Choosing moments to bound the energy of a C₁₁H₁₁ radical with one square in the Pariser–Parr–Pople model

The molecule is C₁₁H₁₁, with the SMILES [CH2]C1=CC(C=CC(=C)C=C)=C1. Its 11 carbons, numbered in that order, have one π orbital each, and the 11 bonds are 1–2–…–8, 9–10, 2–11, 4–11 and 7–9. The Hamiltonian is H = −t Σ hᵢⱼ + U Σ nᵢ↑nᵢ↓ + Σ Vᵢⱼ(nᵢ − 1)(nⱼ − 1), where hᵢⱼ = Σσ (c†ᵢσ cⱼσ + h.c.) hops along a bond. Here t = 2.4 eV and U = 8 eV. The geometry is idealized as flat, with bonds of 1.4 Å, regular rings, radial bonds from the rings and 120° angles in the chains; 11–4–5–6, 4–5–6–7, 5–6–7–9 and 6–7–9–10 are trans. The last sum has each pair of atoms once. At r Å apart, Vᵢⱼ is the screened form U/(2√(1 + 0.6117r²)) rounded to 0.01 eV, which at the shortest distances gives 2.70 eV at 1.40 Å, 2.17 eV at 1.98 Å and 1.87 eV at 2.42 Å.

E₀ is the lowest energy of this finite lattice model with 11 π electrons. Which of 10 families of constraints raise a lower bound on it most cheaply?

Bounds are rounded outwards (lower ones down, upper ones up), and in the table of candidates, shares between 1.5% and 2% are rounded down. Unless stated otherwise, gaps and percentages come from the printed numbers.

The Hückel levels are ±5.480, ±4.593, ±2.889, ±1.767, ±0.876 and 0 eV, so 11 free electrons leave an open shell, with one in the orbital at 0 eV, at a total of −31.21 eV. With the interaction, the best determinant found gives E₀ ≤ −17.849 eV, and a Lanczos vector of spin 1/2 over 213,444 determinants gives E₀ ≤ −19.735 eV. Their difference, 1.886 eV, serves as the correlation energy.

A ground state chosen with total Sᶻ = ½ makes the matrix ⟨A†B⟩ positive semidefinite for A, B in any list of operators, and has ⟨A†(Σnᵢ − 11)⟩ = ⟨A†(Sᶻ − ½)⟩ = 0, so the least ⟨H⟩ under these conditions is a lower bound. The first list has 1, cᵢσ, nᵢ, nᵢ↑nᵢ↓, cᵢ↑cᵢ↓, the spins Sᵢ and their adjoints. Averaging over particle–hole conjugation leaves 462 unknown moments, and the bound is −31.211 eV, which up to rounding is no better than dropping the interaction. No state has the optimal moments found. They make atom 9 empty, single and double with probabilities p₀ = 0.000, p₁ = 1.000 and p₂ = 0.000, for which Cauchy–Schwarz limits √(⟨h₇₉⟩² + ⟨h₉,₁₀⟩²) to √(8p₁)(√p₀ + √p₂) = 0.00, yet they have √(0.806² + 1.823²) = 1.99.

At atom 2 the equations of motion are
  [c₂↑, H] = −2.4c₁↑ − 2.4c₃↑ − 2.4c₁₁↑ + 8n₂↓c₂↑ + φc₂↑,
  [n₂↓c₂↑, H] = 8n₂↓c₂↑ + φn₂↓c₂↑ − 2.4(n₂↓c₁↑ − S⁻₂c₁↓ + c†₁↓c₂↑c₂↓) − 2.4(n₂↓c₃↑ − S⁻₂c₃↓ + c†₃↓c₂↑c₂↓) − 2.4(n₂↓c₁₁↑ − S⁻₂c₁₁↓ + c†₁₁↓c₂↑c₂↓),
where φ = 2.7(n₁ − 1) + 2.7(n₃ − 1) + 2.7(n₁₁ − 1) + 2.17(n₄ − 1) + … is the potential of the other atoms.
They suggest some of these 10 candidates, each taken together with adjoints, spin-rotated images and i ↔ j:
- Hubbard operators: nᵢ↓cᵢ↑ on the 11 atoms
- bond hops: c†ᵢσ cⱼσ′ on the 11 bonds
- spin-dressed electrons: Sᶻᵢcⱼ↑ + S⁻ᵢcⱼ↓ on the 11 bonds
- charge-dressed electrons: nᵢcⱼ↑ on the 11 bonds
- spin twists: Sᵢ×Sⱼ on the 11 bonds
- assisted hops: Σσ (nᵢ,−σ − ½)c†ᵢσ cⱼσ on the 11 bonds
- distant spin dressings: Sᶻᵢcₖ↑ + S⁻ᵢcₖ↓ on the 12 pairs i, k two bonds apart
- distant charge dressings: nᵢcₖ↑ on the 12 pairs i, k two bonds apart
- two-site density matrices: ρ ⪰ 0 on the 11 bonds
- three-site density matrices: ρ ⪰ 0 on the 14 connected triples

Each round tries every candidate left. The table gives the share of the remaining gap that it closes, and in brackets the moments that it adds. Of those that close at least 2% and a third of the round's largest share, the best per added moment is kept. A row ends when its family is kept, and too large means over 3500 moments. Nothing tried in round 6 reaches 2%, so we stop there. Figures for sets whose bounds aren't printed use unrounded values.

candidate | round 1 | round 2 | round 3 | round 4 | round 5 | round 6
Hubbard operators | 80% (165) | 70% (132)
bond hops | 80% (717) | 68% (695) | 32% (695) | 48% (625)
spin-dressed electrons | 0% (465) | 40% (432) | 41% (630)
charge-dressed electrons | 56% (435) | 33% (402) | 31% (600) | 37% (942) | 22% (900) | too large
spin twists | 0% (223) | 13% (223) | 0% (223) | 3% (209) | 5% (401) | 1.6% (317)
assisted hops | 43% (643) | 25% (610) | 3% (610) | 2% (610) | 13% (966) | too large
distant spin dressings | 0% (499) | 11% (499) | 27% (679) | 20% (1143) | 29% (1075) | too large
distant charge dressings | 5% (497) | 6% (497) | 21% (659) | 19% (1125) | 17% (1077) | too large
two-site density matrices | 36% (33)
three-site density matrices | 68% (1273) | 50% (1240) | 29% (1204) | 33% (1022) | 27% (924)

round | added | moments | largest block | seconds for the kept set | E₀ ≥ | gap/correlation energy
1 | two-site density matrices | 495 | 22 | 0.6 | −27.024 | 386%
2 | Hubbard operators | 627 | 22 | 0.5 | −21.899 | 115%
3 | spin-dressed electrons | 1257 | 44 | 2.4 | −21.004 | 67%
4 | bond hops | 1882 | 44 | 6.2 | −20.390 | 35%
5 | three-site density matrices | 2806 | 44 | 23 | −20.213 | 25%

The spin-dressed electrons work together with the two-site density matrices: they raise the bound by under 0.001 eV in round 1, but by 2.937 eV in round 2. Once the Hubbard operators are in, the gain from bond hops falls from 4.972 eV to 0.684 eV. Leaving one family out of the final set multiplies its gap by 1.00 (two-site density matrices), 1.42 (Hubbard operators), 2.0 (spin-dressed electrons), 1.78 (bond hops) and 1.37 (three-site density matrices).

Here are some uncertified moments of the optima found, beside the trial state's. Some spin correlations are left out.

moment | round 1 | round 2 | round 5 | trial state
⟨n₁↑n₁↓⟩ | 0.072 | 0.090 | 0.114 | 0.121
⟨n₂↑n₂↓⟩ | 0.073 | 0.164 | 0.168 | 0.169
⟨n₃↑n₃↓⟩ | 0.044 | 0.091 | 0.114 | 0.115
⟨n₄↑n₄↓⟩ | 0.055 | 0.154 | 0.166 | 0.172
⟨n₅↑n₅↓⟩ | 0.058 | 0.143 | 0.151 | 0.157
⟨h₁₂⟩ | 1.397 | 1.336 | 1.411 | 1.475
⟨h₂₃⟩ | 0.943 | 0.854 | 0.774 | 0.716
⟨h₂,₁₁⟩ | 0.939 | 0.847 | 0.774 | 0.716
⟨h₃₄⟩ | 0.943 | 0.941 | 0.977 | 1.003
⟨h₄₅⟩ | 1.248 | 1.039 | 0.958 | 0.844
⟨S₁·S₂⟩ | – | – | −0.379 | −0.404
⟨S₂·S₃⟩ | – | – | −0.121 | −0.115
⟨S₂·S₁₁⟩ | – | – | −0.121 | −0.115
⟨S₃·S₄⟩ | – | – | −0.195 | −0.218

The mean occupations per one-electron orbital, each rounded on its own, are:

level | round 1 | round 2 | round 5 | trial state
−5.480 | 1.996 | 1.977 | 1.953 | 1.946
−4.593 | 1.974 | 1.968 | 1.940 | 1.935
−2.889 | 1.961 | 1.919 | 1.907 | 1.893
−1.767 | 1.978 | 1.806 | 1.849 | 1.835
−0.876 | 1.942 | 1.525 | 1.674 | 1.723
0.000 | 1.000 | 1.000 | 1.000 | 1.000
0.876 | 0.057 | 0.475 | 0.326 | 0.277
1.767 | 0.023 | 0.194 | 0.151 | 0.165
2.889 | 0.039 | 0.081 | 0.093 | 0.107
4.593 | 0.027 | 0.032 | 0.060 | 0.065
5.480 | 0.004 | 0.023 | 0.047 | 0.054

With the multipliers checked in interval arithmetic, the families kept give −20.213 ≤ E₀ ≤ −19.735 eV. For the plain Hubbard model on the same graph, in units of t, here is the bracket with the first list and Hubbard operators, and the share of it that one more family closes. Families that would need 1800 moments or more in the original model are left out.

model | Hubbard, U = 1t | Hubbard, U = 2t | Hubbard, U = 4t
E₀ ≤ | −10.613 | −8.679 | −6.013
E₀ ≥ | −10.804 | −9.194 | −6.960
bond hops | 0.3% | 2% | 4%
spin-dressed electrons | 59% | 60% | 59%
charge-dressed electrons | 21% | 14% | 14%
spin twists | 0% | 0% | 0%
assisted hops | 0% | 0% | 0%
distant spin dressings | 55% | 47% | 36%
distant charge dressings | 21% | 13% | 6%
two-site density matrices | 0% | 0% | <0.1%